Gap at charge neutrality in the continuum model of graphene twisted by 1.25°, with a sublattice mass

Write wave vectors in the basis of two unit moiré reciprocal vectors, the second 60° anticlockwise of the first, so that G has integer entries and K = (1/3, 1/3). In one valley and in meV, layer 1 has 375 σ·p + 15 σz with p = k + G + K, and layer 2 has 375 σ·p + 10 σz with p = k + G − K. Tunnelling from 2 to 1 is T = Σ (70 + 100 σ·n) exp(iq·r), over q = (−1/3, −1/3), (2/3, −1/3), (−1/3, 2/3), where n is q's direction turned anticlockwise by 90°. Number the bands in order as …, −1, 1, …, continuing from the bare cones. Bound Δ = min E₁(k) − max E₋₁(k).

Bounds, including those on ‖W‖ and |k| below, are rounded outwards (lower ones down, upper ones up). Percentages and bounds on Δ come from the printed numbers.

T is 70 times one sum of three phases on its diagonal, and 100 times two others off it, and the three sums' squared sizes add up to 9. So W, which is all of H but the kinetic term, has ‖W‖ ≤ 3√(70² + 100²) + 15 ≤ 382.

H has no lowest level, so a truncated matrix A gives no bound by itself. In the window |E| < 42, and for |k| ≤ 0.578, an omitted wave keeps a margin d = 375(|G ± K| − 0.578) − 382 − 42. If every d is positive, the omitted block of H − E has an inverse between ±1/d, even while W is being switched on. So by the Schur complement, with N states kept, bands −1 and 1 lie between levels N/2 and N/2 + 1 of A − R and the same levels of A + R, where R = Σ W|p⟩⟨p|W/d over the omitted states. A bound counts only if it falls inside the window. Where a coarse search puts the edges:

states | least d | E₋₁ at K, in A | certified | E₁ at K, in A | certified
24 | 375(√(7/3) − 0.578) − 424 ≈ −68 | −6.83 | no bound | 6.83 | no bound
48 | 375(√(13/3) − 0.578) − 424 ≈ 140 | −6.36 | [−24, 1] | 6.36 | [−1, 24]
108 | 375(√(25/3) − 0.578) − 424 ≈ 442 | −6.299 | [−6.324, −6.274] | 6.299 | [6.274, 6.324]
168 | 375(√(37/3) − 0.578) − 424 ≈ 676 | −6.299 | [−6.300, −6.298] | 6.299 | [6.298, 6.300]

In A, E₋₁ is too low with 24 or 48 states, and E₁ is too high with 24 or 48 states. Threefold rotations leave 1/3 of the zone, a polygon with corners Γ = (0, 0), M′ = (1/2, −1/2), M = (0, 1/2), K′ = (2/3, −1/3) and K = (1/3, 1/3).

k | bare cones | E₋₁ | E₁
Γ | −217, 217 | [−36.2, −36.1] | [36.1, 36.2]
M′ | −108, 108 | [−13.8, −13.7] | [13.7, 13.8]
K | 0, 0 | [−6.3, −6.2] | [6.2, 6.3]
K′ | 0, 0 | [−7.5, −7.4] | [7.4, 7.5]

A is affine in k. On a triangle, the top Ritz value of A + R in the centre's states up to band −1 is convex, and so greatest at a corner. Six triangles give E₋₁ ≤ 14.0:

corners | top Ritz value there
Γ, M, K | 12.8, −1.2, 10.0
Γ, (1/3, −1/6), (1/6, 1/6) | −26.1, −3.7, −3.4
Γ, M′, K′ | 12.8, −1.3, 9.0
(1/6, 1/6), (1/3, −1/6), K | −12.1, 4.1, 13.3
(1/3, −1/6), (1/2, 0), K | 1.0, −11.5, 14.0
(1/3, −1/6), K′, (1/2, 0) | −8.2, 2.2, −6.4

For E₁, add to A − R a large multiple of the projector on the centre's states up to band −1. By its rank, the least eigenvalue is still at most the level that bounds E₁. That is concave, and so least at a corner. Six triangles give E₁ ≥ −13.4:

corners | least eigenvalue there
Γ, M, K | 0.7, 4.7, −13.4
Γ, (1/3, −1/6), (1/6, 1/6) | 20.9, 5.7, 5.5
Γ, M′, K′ | 0.3, 4.8, −12.5
(1/6, 1/6), (1/3, −1/6), K | 10.7, −2.9, −10.2
(1/3, −1/6), (1/2, 0), K | −4.6, 11.2, −11.1
(1/3, −1/6), K′, (1/2, 0) | 5.0, −1.2, 5.5

Conversely, E₋₁ ≥ −6.2994 at K and E₁ ≤ 6.2994 there too, so Δ ≤ 12.5988. The slack is the distance to that, as a share of its size. Now bisect the worst cell repeatedly, each half keeping its parent's bound if that is better.

triangles | max E₋₁ ≤ | min E₁ ≥ | Δ ≥ | slack | time
6 + 6 | 14.0 | −13.4 | −27.4 | 317% | 0.6 s
24 + 24 | −0.9 | 0.8 | 1.7 | 87% | 3.0 s
100 + 100 | −6.2984 | 6.2984 | 12.5968 | 0.016% | 12 s

So 12.5968 ≤ Δ ≤ 12.5988 meV. Discarding the cells whose bounds rule them out puts the maximum within 0.0046 of K and the minimum within 0.0046 of K, up to symmetry.